Order of two Bloch levels at k = (1/2, 0, 1/2) in a rhombohedral lattice with space group R3̄m

A particle in the infinite continuum has H = −∇² + V, with

V = 0.2 C₁ − 0.05 C₂
C₁ = cos 3z
C₂ = cos(x − 2z) + cos(y + 2z) + cos(x − y + 2z)

The coordinates are the phases bᵢ·r of the conventional cell's reciprocal basis, so ∇² = ∂x² + ∂x∂y + ∂y² + 0.1∂z², with energies in units of ħ²b₁²/2m. Reciprocal vectors G = (h, j, l) have integer entries with j + l − h divisible by 3, and |G|² = h² + hj + j² + 0.1l².

At Bloch vector k = (1/2, 0, 1/2), sector A is even under (x, y, z) → (x, x − y, z), and odd under (−x, −x + y, −z). Sector B is even under (−x, −x + y, −z) and (x, x − y, z). Bound their lowest levels, E_A and E_B, and Δ = E_B − E_A.

Bounds are rounded outwards (lower ones down, upper ones up). Percentages and bounds on Δ come from the printed numbers.

Term by term, V ≥ v = −(0.2×1 + 0.05×3) = −0.35.

Sector A has symmetrized waves of kinetic energy 0.275, 0.875, 0.975, …, of which ten are needed.

function | kinetic energy t | mean square
f₁ = sin(x/2 + z/2) | 0.275 | 1/2
f₂ = sin(x/2 − 5z/2) | 0.875 | 1/2
f₃ = cos(x/2 − y) sin(3z/2) | 0.975 | 1/4
f₄ = sin(x/2 + 7z/2) | 1.475 | 1/2
f₅ = sin(3x/2 − y − z/2) + sin(x/2 + y − z/2) | 1.775 | 1
f₆ = sin(3x/2 − y + 5z/2) + sin(x/2 + y + 5z/2) | 2.375 | 1
f₇ = sin(3x/2 − 3z/2) | 2.475 | 1/2
f₈ = cos(x/2 − y) sin(9z/2) | 2.775 | 1/4
f₉ = sin(x/2 − 11z/2) | 3.275 | 1/2
f₁₀ = sin(3x/2 − 9z/2) | 4.275 | 1/2

C₁f₁ = (1/2) f₂ + (1/2) f₄
C₂f₁ = −(1/2) f₂ − f₃ + (1/2) f₆ + (1/2) f₇
Vf₁ = 0.125 f₂ + 0.05 f₃ + 0.1 f₄ − 0.025 f₆ − 0.025 f₇
C₁f₂ = (1/2) f₁ + (1/2) f₉
C₂f₂ = −(1/2) f₁ + (1/2) f₅ − f₈ + (1/2) f₁₀
Vf₂ = 0.125 f₁ − 0.025 f₅ + 0.05 f₈ + 0.1 f₉ − 0.025 f₁₀

So f₁ has energy θ = 0.275, and squared couplings (after normalization) w₂ = 0.125² = 0.015625, w₃ = 0.05²/2 = 0.00125, w₄ = 0.1² = 0.01, w₆ = 0.025²×2 = 0.00125 and w₇ = 0.025² = 0.000625. Orthogonal to f₁ and f₂, H ≥ t + v ≥ 0.975 − 0.35 = 0.625. So E = 0.2349 is a lower bound if the Schur complement of H − E on f₁ and f₂ is nonnegative. Each other function lowers that by at most the product of its couplings over t + v − E, which leaves 1/2 × [[a, b], [b, c]], with
a = 0.0401 − 0.00125/0.3901 − 0.01/0.8901 − 0.00125/1.7901 − 0.000625/1.8901 ≥ 0.02463
c = 0.6401 − 0.00125/1.1901 − 0.00125/2.1901 − 0.01/2.6901 − 0.000625/3.6901 ≥ 0.63459
b = 0.125
As a > 0 and ac ≥ b², E_A ≥ 0.2349. From above, f₁ + u f₂ has energy (0.275 + 0.25 u + 0.875 u²)/(1 + u²), and u = −0.2 gives E_A ≤ 0.2500.

Sector B starts at t = 0.275, 0.875, 0.975, …, of which ten are needed.

function | t | mean square
g₁ = cos(x/2 + z/2) | 0.275 | 1/2
g₂ = cos(x/2 − 5z/2) | 0.875 | 1/2
g₃ = cos(x/2 − y) cos(3z/2) | 0.975 | 1/4
g₄ = cos(x/2 + 7z/2) | 1.475 | 1/2
g₅ = cos(3x/2 − y − z/2) + cos(x/2 + y − z/2) | 1.775 | 1
g₆ = cos(3x/2 − y + 5z/2) + cos(x/2 + y + 5z/2) | 2.375 | 1
g₇ = cos(3x/2 − 3z/2) | 2.475 | 1/2
g₈ = cos(x/2 − y) cos(9z/2) | 2.775 | 1/4
g₉ = cos(x/2 − 11z/2) | 3.275 | 1/2
g₁₀ = cos(3x/2 − 9z/2) | 4.275 | 1/2

C₁g₁ = (1/2) g₂ + (1/2) g₄
C₂g₁ = (1/2) g₂ + g₃ + (1/2) g₆ + (1/2) g₇
Vg₁ = 0.075 g₂ − 0.05 g₃ + 0.1 g₄ − 0.025 g₆ − 0.025 g₇
C₁g₂ = (1/2) g₁ + (1/2) g₉
C₂g₂ = (1/2) g₁ + (1/2) g₅ + g₈ + (1/2) g₁₀
Vg₂ = 0.075 g₁ − 0.025 g₅ − 0.05 g₈ + 0.1 g₉ − 0.025 g₁₀

Here θ = 0.275, and w₂ = 0.075² = 0.005625, w₃ = 0.05²/2 = 0.00125, w₄ = 0.1² = 0.01, w₆ = 0.025²×2 = 0.00125 and w₇ = 0.025² = 0.000625. Keeping g₁ and g₂, with E = 0.2501 below 0.975 − 0.35:
a = 0.0249 − 0.00125/0.3749 − 0.01/0.8749 − 0.00125/1.7749 − 0.000625/1.8749 ≥ 0.00909
c = 0.6249 − 0.00125/1.1749 − 0.00125/2.1749 − 0.01/2.6749 − 0.000625/3.6749 ≥ 0.61935
b = 0.075
As a > 0 and ac ≥ b², E_B ≥ 0.2501. From above, g₁ + u g₂ has energy (0.275 + 0.15 u + 0.875 u²)/(1 + u²), and u = −0.12 gives E_B ≤ 0.2658.

So far 0.0001 ≤ Δ ≤ 0.0309, which already puts A lower. Now let P project on a sector's n functions of least kinetic energy, listed above or not. Ritz's upper bound ignores the rest. Schur's lower bound keeps the couplings to them, but lowers V to −0.35 among them. Aronszajn's lowers W = V + 0.35 ≥ 0 to WP(PWP)⁻¹PW, and also bounds the second level, which Temple's inequality needs.

sector | n | Ritz (upper) | Schur | Aronszajn | Temple | (upper − best lower)/splitting | time
A | 1 | 0.275 | 0.210 | 0.219 | 0.184 | 337% | 4 ms
A | 3 | 0.249 | 0.235 | 0.236 | 0.227 | 78% | 3 ms
A | 8 | 0.23911 | 0.23881 | 0.23882 | 0.23789 | 1.7% | 3 ms
A | 19 | 0.23884776 | 0.23884746 | 0.23884746 | 0.23884481 | 0.0018% | 3 ms
B | 1 | 0.275 | 0.239 | 0.242 | 0.207 | 199% | 4 ms
B | 3 | 0.265 | 0.252 | 0.252 | 0.245 | 78% | 4 ms
B | 8 | 0.255540 | 0.255445 | 0.255446 | 0.255108 | 0.57% | 4 ms
B | 19 | 0.25545659 | 0.25545647 | 0.25545647 | 0.25545549 | 0.00072% | 3 ms

Hence 0.01660871 ≤ Δ ≤ 0.01660913, and A is lower. Among all the levels at this k (uncertified), E_A is band 1 and E_B is band 2.

First-order perturbation theory gives Δ = 0, missing the splitting. Second order gives 0.275 − 0.015625/0.6 − 0.00125/0.7 − 0.01/1.2 − 0.00125/2.1 − 0.000625/2.2 ≈ 0.23796 for A, which is provably too low, by about 5.3% of |Δ|. For B it gives 0.275 − 0.005625/0.6 − 0.00125/0.7 − 0.01/1.2 − 0.00125/2.1 − 0.000625/2.2 ≈ 0.25463, which is provably too low, by about 5.0% of |Δ|.

Against E_B ≈ 0.2554565, at n = 8 the Ritz value, 0.2555397, is 0.0000832 too high and the Schur bound, 0.2554455, is 0.0000110 too low. The omitted part of the state has mean kinetic energy 3.4 and mean potential 0.005 (uncertified), where the bound assumes −0.35. Giving every omitted function the least of their kinetic energies, 2.775, makes the Schur bound 0.2554152, which multiplies its error by 3.8.